Handy–Bessis bounds for the potential 1/r³ − 10/r (three dimensions, ℓ = 1)

A particle in three dimensions has H = p² + V(r), with V = 1/r³ − 10/r and ħ = 2m = 1. Its angular momentum is ℓ = 1. The continuous spectrum starts at 0. Bound the lowest level of this sector, E₀.

Bounds, including derived ones, are rounded outwards (lower ones down, upper ones up). Widths and widening factors come from the printed numbers.

The reduced radial function u obeys −u″ + Uu = Eu, with U = r⁻³ + 2r⁻² − 10r⁻¹, and vanishes at the origin faster than any power. The lowest state has no node, so μₜ = ∫rᵗu dr are the moments of a positive measure. For a test function h, (H − E)h = R with
  R = −h″ + (−10r⁻¹ + 2r⁻² + r⁻³ − E)h.
At E = E₀, ∫Ru dr = 0. Taking h = rᵗ for any integer t gives
  −Eμₜ − 10μₜ₋₁ − (t + 1)(t − 2)μₜ₋₂ + μₜ₋₃ = 0
With μ₀ = 1, in terms of E, μ₁ and μ₋₁,
  μ₋₃ = −20 + E − 2Eμ₁ + 14μ₋₁
  μ₋₄ = 100 + 10Eμ₁ − 20μ₋₁ + Eμ₋₁
  μ₋₂ = 10 + Eμ₁ − 2μ₋₁
  μ₋₅ = 200 + 20E + 20Eμ₁ + E²μ₁ + 60μ₋₁ + 2Eμ₋₁

Their Hankel matrix must be positive, also when weighted by r. Where that fails, some h has R > 0, which the integral above forbids at E₀. At E = −6,
  h = r³ − 7r² + 13r + 0.7 − 0.6r⁻¹ + 0.1r⁻²
  h″ = 6r − 14 − 1.2r⁻³ + 0.6r⁻⁴
  R = 6r³ − 52r² + 144r − 124.8 + 8.4r⁻¹ + 21r⁻² − 0.3r⁻³ − r⁻⁴ + 0.1r⁻⁵
R is positive for r > 0, with minimum 0.47 at r ≈ 0.865. As h > 0 too, the local energy E + R/h exceeds E, and E₀ > −6 (Barta).
At E = −3,
  h = r⁴ − 16r³ + 91r² − 196r + 98.5 − 15r⁻¹ + r⁻² + 0.01r⁻³
  h″ = 12r² − 96r + 182 − 30r⁻³ + 6r⁻⁴ + 0.12r⁻⁵
  R = 3r⁴ − 58r³ + 423r² − 1433r + 2239.5 − 1331r⁻¹ + 154r⁻² + 88.53r⁻³ − 19.1r⁻⁴ + 0.9r⁻⁵ + 0.01r⁻⁶
R is positive for r > 0, with minimum 0.59 at r ≈ 0.555. Here h changes sign at r ≈ 0.436 and 4.06. Kept only where h < 0, so that hR < 0, the test function is a trial state of energy below E, so E₀ < −3.
The table has the best bounds found as more moments are used, each with an exactly checked h. Diagonalization guides the search for E. The interval's width is relative to the first excitation energy in this sector, E₁ − E₀ ≈ 2.20.

moments | matrix size | E₀ | width | seconds
r⁻³ to r | 3 | ≥ −7.5 | — | 0.01
r⁻⁴ to r² | 4 | ≥ −7.5 | — | 0.01
r⁻⁵ to r³ | 5 | ≥ −5.4 | — | 0.02
r⁻⁶ to r⁴ | 6 | [−5.3, −3.1] | 1.0 | 0.03
r⁻⁷ to r⁵ | 7 | [−4.82, −3.6] | 0.55 | 0.03
r⁻⁸ to r⁶ | 8 | [−4.71, −3.7] | 0.46 | 0.04
r⁻⁹ to r⁷ | 9 | [−4.71, −4.08] | 0.29 | 0.04
r⁻¹¹ to r⁹ | 11 | [−4.55, −4.31] | 0.11 | 0.06
r⁻¹³ to r¹¹ | 13 | [−4.431, −4.384] | 0.021 | 0.1
r⁻¹⁵ to r¹³ | 15 | [−4.4022, −4.3942] | 0.0036 | 0.1
r⁻¹⁷ to r¹⁵ | 17 | [−4.3995, −4.3949] | 0.0021 | 0.2
r⁻²¹ to r¹⁹ | 21 | [−4.39791, −4.3966] | 6.0×10⁻⁴ | 0.4

With moments from r⁻¹³ to r¹¹: leaving out the matrix weighted by r widens the interval to [−4.431, −4.13], by a factor of 6.4.

Let E* be the lowest level for ℓ = 2. With test functions h,
  R = −h″ + (−10r⁻¹ + 6r⁻² + r⁻³ − E)h
  −Eμₜ − 10μₜ₋₁ − (t + 2)(t − 3)μₜ₋₂ + μₜ₋₃ = 0
  μ₋₃ = −60 + E − 6Eμ₁ + 46μ₋₁
  μ₋₄ = 340 − 4E + 34Eμ₁ − 244μ₋₁ + Eμ₋₁
  μ₋₂ = 10 + Eμ₁ − 6μ₋₁
At E = −3,
  h = r³ − 10r² + 29r − 12 + 1.7r⁻¹ + 0.2r⁻²
  h″ = 6r − 20 + 3.4r⁻³ + 1.2r⁻⁴
  R = 3r³ − 40r² + 187r − 365 + 289.1r⁻¹ − 59.4r⁻² − 7.2r⁻³ + 1.7r⁻⁴ + 0.2r⁻⁵
R is positive for r > 0, with minimum 0.085 at r ≈ 1.58. Also h > 0, so E* > −3.
At E = −1.4,
  h = r⁴ − 30r³ + 320r² − 1300r + 1180 − 310r⁻¹ + 40r⁻² + r⁻³
  h″ = 12r² − 180r + 640 − 620r⁻³ + 240r⁻⁴ + 12r⁻⁵
  R = 1.4r⁴ − 52r³ + 742r² − 5019r + 15902 − 19714r⁻¹ + 8936r⁻² − 458.6r⁻³ − 320r⁻⁴ + 34r⁻⁵ + r⁻⁶
R is positive for r > 0, with minimum 17 at r ≈ 7.12. Here h changes sign at r ≈ 0.813 and 8.40, so E* < −1.4.
Moments from r⁻²¹ to r¹⁹ put E* in [−2.53767, −2.53737], and E* − E₀ in [1.85893, 1.86054].